Local-energy lower bounds in the ³S sector of (τ⁻, τ⁻, ⁷Li)

Particles 1 and 2 are taus of mass 1, and 3 is a ⁷Li nucleus of mass 3.677, idealized as nonrelativistic point charges in continuous space. With ħ, e and the tau's mass set to 1,
H = p₁²/2 + p₂²/2 + p₃²/7.354 − 3/r₁ − 3/r₂ + 1/r₁₂,
where r₁ and r₂ are measured from particle 3 and p₃ = −p₁ − p₂.
The ³S sector has L = 0, even parity and antisymmetry in the positions of 1 and 2. Its continuum starts at E∞ = −3.53784477…, the 1s energy of (τ⁻, ⁷Li), whose reduced mass is about 0.7862. Bound the bottom E₁ of its spectrum from below without knowing any higher level, with gaps relative to the binding energy B = E∞ − E₁.

Bounds and the final range are rounded outwards (lower ends down, upper ends up). Gaps come from the printed numbers.

Barta's inequality. Exchange symmetry forces a node on r₁ = r₂. Take φ = N exp(−S) with N = (r₂² − r₁²), which needn't be normalizable. Writing ψ = φf gives ⟨H⟩ = ∫ |φ|² Σᵢ|∇ᵢf|²/(2mᵢ) + ⟨Hφ/φ⟩, so E₁ is at least the infimum of the local energy Hφ/φ = V + Σᵢ(ΔᵢS − |∇ᵢS|² + 2∇ᵢS·∇ᵢN/N)/(2mᵢ), as the kinetic energy annihilates N. The poles of the potential V cancel if S's slope in each distance is exactly that pair's reduced mass times its attraction, divided by 1 plus the order of N's zero where that pair meets, here (3677/4677) × 3 and −0.5 × 1/2. That gives S₀ ≈ 2.35856r₁ + 2.35856r₂ − 0.25r₁₂ and, with θᵢ the angle at particle i,
Hφ/φ ≈ −7.138 + 0.590 cos θ₁ + 0.590 cos θ₂ − 1.513 cos θ₃ + (6 + 1.28287 cos θ₃)/(r₁ + r₂),
whose last term is positive and vanishes far out. The rest is least on a straight line, since a stationary triangle would need all three cosines' coefficients to share a strict sign. With particle 1, 2 or 3 in the middle it is −8.651, −8.651 or −4.445, so E₁ ≥ −8.66. Dropping the repulsion and p₃² gives −5.625, which is better. From above, 142 Hylleraas terms give E₁ ≤ −4.02154, which sets the scale B ≈ 0.4837.

Cubic corrections. Take S = S₀ + P/(ℓ² + r₁² + r₂²) with ℓ = 5, where the cubic P leaves those slopes unchanged wherever two particles meet. Hφ/φ is concave in P, so the best P solves a convex problem. Its terms were dropped one at a time, always the one least missed on a sample of triangles. The table admits them in the reverse order, and gives the best bound so far:
term added | E₁ ≥ | gap/B
(r₁³ + r₂³) | −6.4 | 4.9
(r₁ + r₂)(r₁r₂ − r₁₂²) | −5.5 | 3.1
r₁₂³ | −5.13 | 2.3
r₁₂² | −4.612 | 1.2
(r₁² + r₂²) | −4.576 | 1.1
[r₁r₂(r₁ + r₂ − r₁₂) + r₁₂(r₁² + r₂²)/2] | −4.568 | 1.1
With all the terms, ℓ = 0.4 gives −5.28, ℓ = 0.9 gives −5.1, ℓ = 2 gives −4.815 and ℓ = 10 gives −4.716.

Certificates. Clearing denominators turns Hφ/φ − E into a polynomial of degree 12, and its Bernstein coefficients are checked to be nonnegative on boxes of size and shape that cover all triangles, however large. With P's coefficients rounded, which can cost a little,
P = −1.9(r₁³ + r₂³) proves E₁ ≥ −6.4;
P = −1.3(r₁³ + r₂³) − 0.23(r₁ + r₂)(r₁r₂ − r₁₂²) proves E₁ ≥ −5.51;
P = 1.4r₁₂² − 1.9(r₁³ + r₂³) − 0.4r₁₂³ − 0.62(r₁ + r₂)(r₁r₂ − r₁₂²) proves E₁ ≥ −4.623. On a few triangles, the local energy of S₀ compares as follows with that for the last P, whose three parts use the unrounded slopes:
r₁, r₂, r₁₂ | Hφ/φ for S₀ | S's three slopes | V | terms linear in S | quadratic term | Hφ/φ
2, 4, 2 | −7.44 | 1.76, 0.701, 0.0984 | −1.75 | 1.32 | −2.53 | −2.96
2, 4, 4 | −5.80 | 1.85, 0.712, 0.234 | −2.00 | 1.08 | −2.90 | −3.82
2, 10, 8 | −8.04 | 2.23, 0.0829, 0.251 | −1.68 | 1.47 | −2.73 | −2.94
2, 10, 12 | −4.05 | 2.56, 0.202, 0.0551 | −1.72 | 1.45 | −4.20 | −4.47
4, 6, 8 | −5.27 | 1.55, 0.502, 0.332 | −1.125 | −0.071 | −2.248 | −3.444
8, 10, 2 | −8.25 | 1.25, 0.703, −0.00958 | −0.175 | 0.143 | −1.560 | −1.592

What holds the cubic bound down at ℓ = 5. The dual optimum (uncertified) is a distribution over the triangles where Hφ/φ is least, here with r₁ ≤ r₂. Each row merges nearby triangles and shows the heaviest:
weight | r₁, r₂, r₁₂
34% | infinitely large, as ≈ 0 : 1.00 : 1.00 (flat)
28% | 0.35, 2.11, 1.76 (flat)
23% | 3.1, 11.2, 14.3 (flat)
15% | 6.9, 25.2, 30.2
< 1% | all others

Higher degrees. Take S = S₀ + P/(ℓ² + r₁² + r₂²)ⁿ, with P of degree 2n + 1 and ℓ from a coarse scan:
n | coefficients | ℓ | E₁ ≥ | gap/B | seconds
1 | 6 | 5 | −4.568 | 1.1 | 0.9
2 | 23 | 5 | −4.0594 | 0.078 | 4
3 | 55 | 3 | −4.03133 | 0.020 | 20
4 | 106 | 3 | −4.0228 | 0.0026 | 100
So −4.0228 ≤ E₁ ≤ −4.02154. The binding energy lies between 0.48369 and 0.48496.